Forces and potentials from energy bounds for ¹Σ⁺ and ³Σ⁺ in BeLiH⁶⁺ (line with spacings R and 2R, R = 1 bohr)

Two electrons move in the continuum around fixed nuclei: Li, Be and H lie on a line in that order, with spacings R and 2R, where R = 1. In atomic units Ĥ = h₁ + h₂ + 1/r₁₂, with h = −∇²/2 − 3/r_Li − 4/r_Be − 1/r_H. Energies omit the nuclear repulsion, 12/1 + 4/2 + 3/3 = 15. The point group is C∞v, of whose rotations about the z axis only multiples of 45° are used to sort the states. In each of the sectors ¹Σ⁺ (totally symmetric) and ³Σ⁺, the levels are E₀ ≤ E₁ ≤ …, with each multiplet counted once. What does an enclosure of E₀ prove about the exact state?

Bounds are rounded outwards (lower ones and ρ down, upper ones up), and the factor 2λ + 2c − s is rounded up. Relative widths come from the printed numbers.

Certified lower bounds on the levels of h include −11.642 (1σ), −8.408 (2σ), −4.404 (3σ) and −3.775 (4σ). Their sums bound the levels of Ĥ, as the repulsion is positive. Bazley's projection, 1/r₁₂ ≥ (Q r₁₂ Q)⁻¹ with Q spanned by the pairs of 21 orbitals, restores part of it:

sector | some low configurations without repulsion | Bazley's E₀ ≥ | Bazley's E₁ ≥
¹Σ⁺ | (1σ)² −23.284, 1σ 2σ −20.050, (2σ)² −16.816 | −21.303 | −18.687
³Σ⁺ | 1σ 2σ −20.050, 1σ 3σ −16.046, 1σ 4σ −15.417 | −19.056 | −15.236

A normalized ψ of K correlated Gaussians has λ = ⟨Ĥ⟩ and r = (Ĥ − λ)ψ. Even with half its kinetic energy, h is certified to stay above −22. So with T the electrons' kinetic energy and any s > 0, Ĥ + c ≥ (T + s)/2 for c = 44 + s/2. Given ρ ≤ E₁ and μ ≥ ⟨r|(Ĥ + c)⁻¹|r⟩, the weighted Temple inequality bounds λ − E₀ by ε = μ(ρ + c)/(ρ − λ). Where Bazley's bound on E₀ is closer, ε is the distance to that. The part χ of ψ orthogonal to the exact state lies above ρ and has ⟨χ|Ĥ − E₀|χ⟩ ≤ ε, so ‖χ‖² ≤ b = ε/(ρ − λ) and ⟨χ|T|χ⟩ ≤ τ = 2ε + (2λ + 2c − s)b. By hydrogen's inequality ⟨χ|1/r|χ⟩ ≤ ‖χ‖‖∇χ‖, its 1/r₁₂ is at most √(bτ), and its Σ1/r over both electrons twice that. For an operator A ≥ 0, √⟨A⟩ obeys the triangle inequality, so the exact mean lies between the two values (√⟨ψ|A|ψ⟩ ± √⟨χ|A|χ⟩)², once the larger is divided by 1 − b. Each step is rounded outwards, with μ covering the rounding of λ, and each ± has one more unit in its last digit for the rounding of the root before it.

¹Σ⁺ has ρ = −18.687, s = 10 and c = 49. Some smaller bases give:

K | λ | μ | ε | b | τ | √(T in ψ) ± √τ | exact T
32 | −21.1274 | 0.00442 | 0.0550 | 0.0226 | 1.15 | 3.58 ± 1.09 | [6, 23]
64 | −21.12915 | 0.000394 | 0.00490 | 0.00201 | 0.102 | 3.577 ± 0.321 | [10.6, 15.3]
128 | −21.129295 | 2.82×10⁻⁵ | 0.000351 | 0.000144 | 0.00729 | 3.5775 ± 0.0855 | [12.1, 13.5]

At K = 256 (25 s), λ = −21.1293051 and μ = 2.99×10⁻⁶. Rounding up, ε = 0.0000372, b = 0.0000372/2.4423051 = 1.53×10⁻⁵, τ = 2·0.0000372 + 45.75·1.53×10⁻⁵ = 0.000775 and √(bτ) = 0.000109.

A | mean in ψ | its root ± √(bound in χ) | exact mean | relative width
T | 12.79834 | 3.5775 ± 0.0280 | [12.59, 13.00] | 3.2%
1/r₁₂ | 1.94060 | 1.3931 ± 0.0106 | [1.911, 1.971] | 3.1%
Σ1/r_Li | 2.66099 | 1.6313 ± 0.0149 | [2.612, 2.711] | 3.7%
Σ1/r_Be | 6.73721 | 2.5956 ± 0.0149 | [6.66, 6.82] | 2.4%
Σ1/r_H | 0.93643 | 0.9677 ± 0.0149 | [0.907, 0.966] | 6.3%

³Σ⁺ has ρ = −15.236, s = 10 and c = 49. Some smaller bases give:

K | λ | μ | ε | b | τ | √(T in ψ) ± √τ | exact T
32 | −19.0373 | 0.00370 | 0.0187 | 0.00492 | 0.284 | 3.725 ± 0.534 | [10.1, 18.3]
64 | −19.03875 | 0.000313 | 0.00278 | 0.000732 | 0.0422 | 3.725 ± 0.207 | [12.3, 15.5]
128 | −19.038873 | 2.72×10⁻⁵ | 0.000242 | 6.37×10⁻⁵ | 0.00367 | 3.7247 ± 0.0607 | [13.42, 14.34]

At K = 256 (25 s), λ = −19.0388821 and μ = 3.59×10⁻⁶. Rounding up, ε = 0.0000319, b = 0.0000319/3.8028821 = 8.39×10⁻⁶, τ = 2·0.0000319 + 49.93·8.39×10⁻⁶ = 0.000483 and √(bτ) = 6.37×10⁻⁵.

A | mean in ψ | its root ± √(bound in χ) | exact mean | relative width
T | 13.87364 | 3.7247 ± 0.0221 | [13.70, 14.04] | 2.5%
1/r₁₂ | 0.991278 | 0.99563 ± 0.00800 | [0.975, 1.008] | 3.3%
Σ1/r_Li | 4.17240 | 2.0426 ± 0.0114 | [4.125, 4.219] | 2.3%
Σ1/r_Be | 5.13669 | 2.2664 ± 0.0114 | [5.08, 5.19] | 2.1%
Σ1/r_H | 0.83985 | 0.9164 ± 0.0114 | [0.819, 0.861] | 5.0%

The total energy E is E₀ ∈ [λ − ε, λ] plus the centres' own 15. The virial theorem gives the force on a uniform stretch, −R dE/dR = E + ⟨T⟩:

state | E | E + ⟨T⟩ | dE/dR | the frame tends to
¹Σ⁺ | [−6.1294, −6.1293] | [6.4606, 6.8707] | [−6.88, −6.46] | expand
³Σ⁺ | [−4.0390, −4.0388] | [9.6610, 10.0012] | [−10.01, −9.66] | expand

The exact means are ordered as follows.
T: ¹Σ⁺ < ³Σ⁺
1/r₁₂: ³Σ⁺ < ¹Σ⁺
Σ1/r_Li: ¹Σ⁺ < ³Σ⁺
Σ1/r_Be: ³Σ⁺ < ¹Σ⁺
Σ1/r_H: ³Σ⁺ < ¹Σ⁺